A copper complex with 4 nuclei, in a field

An electron spin 1/2 has H = 100 Sᶻ + Σ A S·I (model values, MHz) with 1 × ⁶³Cu (I = 3/2, A = 60), 1 × ³⁵Cl (I = 3/2, A = −2) and 2 × ³¹P (I = 1/2, A = −4). Bound the lowest energy E at M = Sᶻ + Σ Iᶻ = −1/2 and 3/2.

Bounds are rounded outwards (lower ones down, upper ones up), and the pieces' minima and the coefficients in Hψ/ψ are rounded down. Gains and percentages come from the printed bounds.

A star of bonds has no sign problem, so by Perron–Frobenius each group's total spin K is maximal in the lowest state, K = (3/2, 3/2, 1). Give each a piece A S·K + βSᶻ − μm, with m = Sᶻ + Kᶻ. These sum to H − μM if Σβ = 100 + 2μ, and then E ≥ μM + the sum of their minima. Their lower Breit–Rabi levels are −A/4 − μm − ½√(A²(K+½)² + 2Aβm + β²), or AK/2 ± β/2 − μm in the stretched states m = ±(K+½). With μ = 0, β = (100, 0, 0) gives E ≥ −110.394 − 1.500 − 2.000 = −113.894 at every M.

Barta's bound is E ≥ min Hψ/ψ for any ψ > 0, with the off-diagonal elements made negative. View a group as 2K qubits with n up, and take ψ = Π zⁿ. To the diagonal energy, flip-flops add −Σ|A|z(2K − n)/2 with the electron up, and −Σ|A|n/(2z) with it down.

M = −1/2. The basis state Sᶻ = −1/2, Kᶻ = (3/2, −1/2, −1) gives E ≤ −(100 + 60×3/2 + 2×1/2 + 4×1)/2 = −97.5. With μ = 0.4 the minima are:
  A = 60, β = 97, at m = 1: −15 − 0.4 − ½√(120² + 11640 + 97²) ≥ −109.540
  A = −2, β = 2, at m = −1: 0.5 + 0.4 − ½√(4² + 8 + 2²) ≥ −1.746
  A = −4, β = 1.8, at m = −3/2 (stretched): −2 − 0.9 + 0.6 ≥ −2.300
So E ≥ −109.540 − 1.746 − 2.300 − 0.2 = −113.786. With z = (1.7, 1.2, 1.1), Hψ/ψ is at least:
  electron up, Σn = 3: −152.5 + 81n₁ + 0.2n₂ + 0.2n₃, least at (0, 3, 0): −151.9
  electron down, Σn = 4: −8.5 − 47.648n₁ + 0.166n₂ + 0.181n₃, least at (3, 1, 0): −151.278
So E ≥ −151.9 by Barta. Diagonalizing 19 states certifies [−112.5563, −112.5562], with ⟨Kᶻ⟩ ≈ (1.42, −0.50, −1.00).

M = 3/2. The basis state Sᶻ = −1/2, Kᶻ = (3/2, 3/2, −1) gives E ≤ −(100 + 60×3/2 − 2×3/2 + 4×1)/2 = −95.5. With μ = 1 the minima are:
  A = 60, β = 90, at m = 1: −15 − 1 − ½√(120² + 10800 + 90²) ≥ −107.242
  A = −2, β = 7, at m = 1: 0.5 − 1 − ½√(4² − 28 + 7²) ≥ −3.542
  A = −4, β = 5, at m = −3/2 (stretched): −2 − 2.5 + 1.5 ≥ −3.000
So E ≥ −107.242 − 3.542 − 3.000 + 1.5 = −112.284. With z = (1.68, 81.3, 1.98), Hψ/ψ is at least:
  electron up, Σn = 5: −394.52 + 80.4n₁ + 80.3n₂ + 1.96n₃, least at (0, 3, 2): −149.7
  electron down, Σn = 6: −8.5 − 47.858n₁ + 0.987n₂ + 0.989n₃, least at (3, 3, 0): −149.113
So E ≥ −149.7 by Barta. Diagonalizing 15 states certifies [−110.8576, −110.8575], with ⟨Kᶻ⟩ ≈ (1.42, 1.50, −1.00).

Each bound's distance from the upper end of E's enclosure, relative to that end's gain below the basis state. The last two bounds optimize a log ψ that is quadratic in the n's:
M | gain | pieces | Barta | quadratic, lower | quadratic, upper
−1/2 | 15.0562 | 8.2% | 261% | −113.00 (2.9%) | −112.5561 (<0.01%)
3/2 | 15.3575 | 9.3% | 253% | −110.97 (0.73%) | −110.8574 (<0.01%)